The Hartree–Fock weight in MgF⁻, from energy moments

MgF⁻ has a bond of 1.85 Å, with z pointing from Mg to F. Ĥ is the Coulomb Hamiltonian of 10 electrons (12 more are frozen) in 8 orbitals: 5σ² 6σ² 2π⁴ 7σ² of Hartree–Fock (RHF) in aug-cc-pVDZ, and the span of their 3 most occupied MP2 natural virtuals. Its rounded integrals define a finite-basis problem, not the continuum one. Energies are in mEh, with totals counted from E(RHF) = −299.133 Eh. The Fock levels are 5σ −1266 (93% on F), 6σ −387 (97% on F), 2π −357 (98% on F), 7σ −41 (99% on Mg), 3π 904 and 8σ 1188. Percentages are uncertified weights of orbitals on atoms and, below, of vectors in excitations i → a of the RHF determinant (only the largest are listed).

ψ is the lowest of 328 ¹A₁ states (in C₂v), with energy E₀. Bound w = |⟨Φ|ψ⟩|², for the RHF determinant Φ, from its Lanczos coefficients a_k (diagonal) and b_k, which encode its energy moments, and a sharp floor under the second level. Bounds are rounded outwards. Widths are taken from the printed bounds; other table entries, intermediate steps and diagnostics use unrounded values.

As exceptions, (V/D)², the share of the variance and the share of the slack come from the printed numbers.

The second ¹A₁ level (97% 2π → 3π), rounded down, is β = 735. A verified Cholesky factorization of Ĥ − β plus a rank-one term proves that only ψ lies below it (this step needs the whole matrix, and is not timed below). So w is Φ's whole weight below 735. These are the heaviest excitations in ψ, each with the norm V and mean energy D of its part of ĤΦ, and the first-order weight (V/D)² (all uncertified):
excitation | coupling V | energy D | (V/D)² | weight in ψ
2π² → 3π² | 288 | 2263 | 0.016 | 0.013
6σ 2π → 3π 8σ | 323 | 2522 | 0.016 | 0.012
6σ² → 8σ² | 165 | 2283 | 0.0052 | 0.0032
2π → 3π | 0 | – | 0 | 0.00059
2π 7σ → 3π 8σ | 51 | 2088 | 0.00060 | 0.00038

Their V² make up 95% of the variance, b₁² = 478.03². With a₁ = 0, Cantelli's inequality gives w ≥ 735²/(735² + 478.03²) ≈ 0.702. Next, a₂ = 2921.60, so the Ritz values are 1460.8 ∓ √(1460.8² + 478.03²) = −76.23 and 2997.83. As E₀ is below the first, averaging (Ĥ − 2997.83)² in Φ gives w ≤ (478.03² + 2997.83²)/3074.06² ≈ 0.976 (Gauss). For the other side, the pivots of the Lanczos matrix minus β start from d₁ = −735, with d₂ = 2921.60 − 735 + 478.03²/735 = 2497.5. Closing the chain with a* = β + b₂²/d₂ = 735 + 988.28²/2497.5 = 1126.1 makes β an eigenvalue, with the levels −102.5, 735 and 3415.2 (Gauss–Radau) and the lowest eigenvector (1, −0.2144, 0.1725). No spectrum with these moments has less weight below β (Chebyshev–Markov–Stieltjes), so w ≥ 1/(1 + 0.2144² + 0.1725²) ≈ 0.929.

Repeating this for 8 steps (0.7 ms to find a_k and b_k), the lowest levels also enclose E₀ (Lehmann, Ritz). The last column uses the uncertified w = 0.96954:
k | a_k | b_k | d_k | a* | E₀ ≥ | E₀ ≤ | w ≥ | w ≤ | width/(1 − w)
1 | 0 | 478 | −735 | 424 | −311.0 | 0 | 0.702 | 1 | 9.8
2 | 2922 | 988 | 2498 | 1126 | −102.6 | −76.2 | 0.929 | 0.976 | 1.5
3 | 5229 | 1733 | 4103 | 1467 | −84.2 | −81.0 | 0.9643 | 0.9712 | 0.23
4 | 5112 | 2519 | 3645 | 2476 | −82.45 | −81.70 | 0.9683 | 0.9703 | 0.066
5 | 4771 | 2077 | 2295 | 2616 | −82.17 | −81.95 | 0.96910 | 0.96981 | 0.023
6 | 5899 | 2272 | 3283 | 2308 | −82.076 | −82.020 | 0.96941 | 0.96964 | 0.0076
7 | 5472 | 2485 | 3165 | 2687 | −82.053 | −82.036 | 0.969509 | 0.969581 | 0.0024
8 | 4184 | 1610 | 1497 | 2466 | −82.0485 | −82.0441 | 0.969528 | 0.969551 | 0.00076

At k = 3, 76% of the slack is in the lower bound, whose spectrum puts 0.0097 at 735. The true second level has no weight, and the heaviest excited levels have 0.0018 at 2643 (58% 6σ² 7σ → 3π² 8σ), 0.013 at 2660 (32% 6σ 2π → 3π 8σ) and 0.0057 at 2694 (54% 5σ 2π → 3π 8σ), uncertified. Lowering β to 326 or 81 would leave w ≥ 0.950 or 0.870. Knowing E₀ = −82.05 would give Eckart's w ≥ 735/817.05 ≈ 0.899, and Gordon's w ≤ 1/(1 + (82.05/478.03)²) ≈ 0.972, and then [0.9646, 0.9701] at k = 2, [0.96892, 0.96971] at k = 3 and [0.96935, 0.96958] at k = 4.

Varying Mg–F, with new orbitals each time:
Mg–F | b₁ | a₂ | b₂ | β | w ≥ (Cantelli) | w at k = 2 | w later | heaviest excitation
1.60 Å | 448 | 2926 | 990 | 721 | 0.721 | [0.935, 0.979] | [0.9711, 0.9735] at k = 4 | 1.2% 2π² → 3π²
1.85 Å | 478 | 2922 | 988 | 735 | 0.702 | [0.929, 0.976] | [0.9683, 0.9703] at k = 4 | 1.3% 2π² → 3π²
2.20 Å | 501 | 2895 | 996 | 765 | 0.700 | [0.925, 0.973] | [0.9655, 0.9672] at k = 4 | 1.4% 2π² → 3π²
2.50 Å | 514 | 2912 | 1003 | 762 | 0.686 | [0.922, 0.972] | [0.9642, 0.9659] at k = 4 | 1.4% 2π² → 3π²
3.00 Å | 531 | 2978 | 1006 | 762 | 0.672 | [0.920, 0.971] | [0.9637, 0.9654] at k = 4 | 1.5% 2π² → 3π²

So w falls at each step up to 2.20 Å.